Order of two Bloch levels at Γ in a hexagonal lattice with plane group p6

A particle in the infinite continuum has H = −∇² + V, with

V = −0.1 C₁ − 0.05 C₂
C₁ = cos x + cos y + cos(x − y)
C₂ = cos(3x − y) + cos(2x − 3y) + cos(x + 2y)

The coordinates are the phases bᵢ·r of the cell's reciprocal basis, so ∇² = ∂x² + ∂x∂y + ∂y², with energies in units of ħ²b₁²/2m. Reciprocal vectors G = (h, j) have integer entries, and |G|² = h² + hj + j².

At Bloch vector k = (0, 0), sector A is even under (x, y) → (y, −x + y). Sector B is odd under (y, −x + y). Bound their lowest levels, E_A and E_B, and Δ = E_B − E_A.

Bounds are rounded outwards (lower ones down, upper ones up), and each term in a sum's upper bound is rounded up. Percentages, and bounds on Δ for this V, come from the printed numbers.

Term by term, V ≥ v = −(0.1×3 + 0.05×3) = −0.45.

Sector A has symmetrized waves of kinetic energy 0, 1, 3, …, of which three are needed.

function | kinetic energy t | mean square
f₁ = 1 | 0 | 1
f₂ = cos x + cos y + cos(x − y) | 1 | 3/2
f₃ = cos(3x − y) + cos(2x − 3y) + cos(x + 2y) | 7 | 3/2

C₁f₁ = f₂
C₂f₁ = f₃
Vf₁ = −0.1 f₂ − 0.05 f₃

So f₁ has energy θ = 0, and squared couplings (after normalization) w₂ = 0.1²×(3/2) = 0.015 and w₃ = 0.05²×(3/2) = 0.00375. Orthogonal to f₁, H ≥ t + v ≥ 1 − 0.45 = 0.55. By the Schur complement, any E below 0.55 with Σ w/(t + v − E) ≤ θ − E is a lower bound. At E = −0.027 the sum is 0.015/0.577 + 0.00375/6.577 ≤ 0.0260 + 0.0006 = 0.0266, and θ − E = 0.027, so E_A ≥ −0.027. Temple's inequality, with variance Σw = 0.01875 and the second level at least 0.55, gives 0 − 0.01875/0.55 ≥ −0.035. V averages −0.1 in f₂, so f₁ + u f₂ has energy (−0.3 u + 1.35 u²)/(1 + 1.5 u²), and u = 0.11 gives E_A ≤ −0.016.

Sector B starts at t = 1, 3, 4, …, of which seven are needed.

function | t | mean square
g₁ = sin x − sin y − sin(x − y) | 1 | 3/2
g₂ = sin(2x − y) − sin(x − 2y) − sin(x + y) | 3 | 3/2
g₃ = sin 2x − sin 2y − sin(2x − 2y) | 4 | 3/2
g₄ = sin(3x − 2y) − sin(2x + y) − sin(x − 3y) | 7 | 3/2
g₅ = sin 3x − sin 3y − sin(3x − 3y) | 9 | 3/2
g₆ = sin(4x − 2y) − sin(2x − 4y) − sin(2x + 2y) | 12 | 3/2
g₇ = sin(4x − y) − sin(3x − 4y) − sin(x + 3y) | 13 | 3/2

C₁g₁ = −g₁ + (1/2) g₃
C₂g₁ = −(1/2) g₂ + (1/2) g₃ + (1/2) g₄ − (1/2) g₅ − (1/2) g₆ + (1/2) g₇
Vg₁ = 0.1 g₁ + 0.025 g₂ − 0.075 g₃ − 0.025 g₄ + 0.025 g₅ + 0.025 g₆ − 0.025 g₇

Here θ = 1 + 0.1 = 1.1, and w₂ = 0.025² = 0.000625, w₃ = 0.075² = 0.005625, w₄ = 0.025² = 0.000625, w₅ = 0.025² = 0.000625, w₆ = 0.025² = 0.000625 and w₇ = 0.025² = 0.000625. E must stay below 3 − 0.45 = 2.55. At E = 1.0969 the sum is 0.000625/1.4531 + 0.005625/2.4531 + 0.000625/5.4531 + 0.000625/7.4531 + 0.000625/10.4531 + 0.000625/11.4531 ≤ 0.00044 + 0.00230 + 0.00012 + 0.00009 + 0.00006 + 0.00006 = 0.00307, and θ − E = 0.0031, so E_B ≥ 1.0969. Temple's inequality, with variance Σw = 0.00875, gives 1.1 − 0.00875/1.45 ≥ 1.0939. V averages 0 in g₃, so g₁ + u g₃ has energy (1.1 − 0.15 u + 4 u²)/(1 + u²), and u = 0.026 gives E_B ≤ 1.0981.

So far 1.1129 ≤ Δ ≤ 1.1251, which already puts A lower. Now let P project on a sector's n functions of least kinetic energy, listed above or not. Ritz's upper bound ignores the rest. Schur's lower bound keeps the couplings to them, but lowers V to −0.45 among them. Aronszajn's lowers W = V + 0.45 ≥ 0 to WP(PWP)⁻¹PW, and also bounds the second level, which Temple's inequality needs.

sector | n | Ritz (upper) | Schur | Aronszajn | Temple | (upper − best lower)/splitting | time
A | 1 | 0.000 | −0.027 | −0.026 | −0.031 | 2.3% | 3 ms
A | 3 | −0.01646 | −0.01707 | −0.01706 | −0.02067 | 0.054% | 3 ms
A | 7 | −0.0170293 | −0.0170318 | −0.0170318 | −0.0170613 | 0.00022% | 3 ms
B | 1 | 1.1000 | 1.0969 | 1.0969 | 1.0939 | 0.28% | 3 ms
B | 3 | 1.09772 | 1.09742 | 1.09742 | 1.09645 | 0.027% | 3 ms
B | 7 | 1.097491 | 1.097436 | 1.097436 | 1.097163 | 0.0049% | 3 ms
B | 16 | 1.09743844 | 1.09743842 | 1.09743842 | 1.09743840 | 1.8×10⁻⁶% | 4 ms

Hence 1.11446772 ≤ Δ ≤ 1.11447024, and A is lower. Among all the levels at this k (uncertified), E_A is band 1 and E_B is band 7.

First-order perturbation theory gives Δ = 1.1. Second order gives 0 − 0.015/1 − 0.00375/7 ≈ −0.015536 for A, which is provably too high, by about 0.13% of |Δ|. For B it gives 1.1 − 0.000625/2 − 0.005625/3 − 0.000625/6 − 0.000625/8 − 0.000625/11 − 0.000625/12 ≈ 1.097521, which is provably too high, by about 0.0074% of |Δ|.

With λV in place of V, the two unrounded second-order sums predict Δ ≈ 1 + 0.1 λ + 0.01306 λ².

λ | predicted | certified Δ
−1 | 0.913 | [0.911, 0.912]
0.25 | 1.03 | [1.02, 1.03]
0.5 | 1.05 | [1.05, 1.06]
1 | 1.11 | [1.11, 1.12]
2 | 1.25 | [1.26, 1.27]
4 | 1.61 | [1.66, 1.67]